Young-diagram inequalities for an SU(3) strip with four sites and three squares per cell

For each n ∈ ℤ, the sites aₙ, bₙ, cₙ and dₙ have three states (colours), P swaps two sites, and

H = Σₙ [2 [P(aₙ, bₙ) + P(aₙ, cₙ) + P(aₙ, aₙ₊₁) + P(dₙ, aₙ₊₁)] + 3 [P(bₙ, dₙ) + P(cₙ, dₙ)]].

Bound the ground-state energy per cell, e, in exact rationals.

Bounds and percentage ranges are rounded outwards (lower ends down, upper ends up), but values after ≈ are rounded to the nearest. The gap and percentages come from the printed bounds.

Averaged over n, let x = ⟨P(aₙ, bₙ) + P(aₙ, cₙ)⟩/2, y = ⟨P(aₙ, aₙ₊₁)⟩, z = ⟨P(bₙ, dₙ) + P(cₙ, dₙ)⟩/2 and u = ⟨P(dₙ, aₙ₊₁)⟩, so that e = 4x + 2y + 6z + 2u. A block here is two groups of sites, with one coupling inside each and one between them. The sum P(A) of all swaps in a group equals Σ(column − row) over the boxes of its Young diagram, which has at most three rows and is written by row lengths. The swaps across are P(A; B) = P(A ∪ B) − P(A) − P(B), and α⊗β → γ gives the diagrams of A, B and A ∪ B. A block's lowest level, averaged over its images under the lattice's symmetries, is a linear inequality on the means, and a linear program combines these.

Single bonds give x ≥ −1, y ≥ −1, z ≥ −1 and u ≥ −1, so e ≥ −4 − 2 − 6 − 2 = −14. Such blocks of three gain nothing in x, y, z and u alone.

Blocks of four sites:
- P(a₁, d₁; b₁, a₂) is least for [11]⊗[2] → [211], at −2 + 1 − 1 = −2, tied with [2]⊗[11] → [211] and [2]⊗[2] → [22], so x + y + z + u ≥ −2 (the last optimum had −4).
- P(a₁, d₁; b₁, c₁) is least for [11]⊗[2] → [211], at −2 + 1 − 1 = −2, tied with [2]⊗[11] → [211] and [2]⊗[2] → [22], so x + z ≥ −1 (was −2).
Then e = 2(x + y + z + u) + 2(x + z) + 2z ≥ −4 − 2 − 2 = −8. An optimal point is x = 0, y = −1, z = −1, u = 0. Such blocks of five or six gain nothing in x, y, z and u alone.

All two-group blocks of up to six among nine consecutive sites (ordered a₁, b₁, c₁, d₁, a₂, …), with 21 unknowns, stay at −8.

From above, take products of antisymmetrized blocks. A swap is −1 inside one, and between blocks its mean is the chance of equal colours. Periods of 1, 2 and 3 cells were searched.
- Single sites, repeated every two cells: give colour 1 to a₁, d₁, b₂, c₂ and colour 2 to b₁, c₁, a₂, d₂. Then x = 0, y = 0, z = 0 and u = 0, so e ≤ 0.
- Pairs, repeated every two cells: antisymmetrize a₁b₁ in colours {1, 2}, c₁d₁ in colours {1, 3}, a₂b₂ in colours {2, 3} and c₂d₂ in colours {1, 3}. Then x = (−2×1 + 2×1/4)/4 = −3/8, y = 1/4, z = (−2×1 + 2×1/4)/4 = −3/8 and u = 1/4, so e ≤ −11/4 = −2.75.
- Up to three sites, repeated every three cells: antisymmetrize a₁a₂a₃ in a singlet, b₁c₁d₁ in a singlet, b₂c₂d₂ in a singlet and b₃c₃d₃ in a singlet. Then x = 1/3, y = (−2×1 + 1/3)/3 = −5/9, z = −1 and u = 1/3, so e ≤ −46/9 ≈ −5.1111.

Numerically, weighted clusters of 9 sites certify e ≥ −7.075 (0.3 s for the best cluster tried), and a matrix-product state of bond dimension 32 certifies e ≤ −6.419 (2 s). The gap between the rational bounds −8 and −46/9 is 2.89, about 26% of the best upper bound's depth below the infinite-temperature energy of 14/3. By the numerical bounds, the rational lower bound's own error is 32 to 55% of that gap.

The matrix-product state has x = −0.033, y = −0.490, z = −0.842 and u = −0.128 (uncertified). Its excess over −8, which includes its own error, is the sum of each inequality's slack times its multiplier:

inequality | slack | multiplier | product
x + y + z + u ≥ −2 | 0.507 | 2 | 1.014
x + z ≥ −1 | 0.125 | 2 | 0.250
z ≥ −1 | 0.158 | 2 | 0.316

These products, from the rounded means, add up to 1.580.

With coupling J on the x, y and u bonds, e = 2Jx + Jy + 6z + Ju. Other blocks then matter too:
- P(d₁, b₂, c₂, a₃; a₂) is least for [22]⊗[1] → [221], at −2 − 0 = −2, tied with [31]⊗[1] → [311], so 2x + y + u ≥ −2.

J | optimal x, y, z, u | e ≥
0 to 3 | 0, −1, −1, 0 | −6 − J
3 to 12 | −1/2, 0, −1/2, −1 | −3 − 2J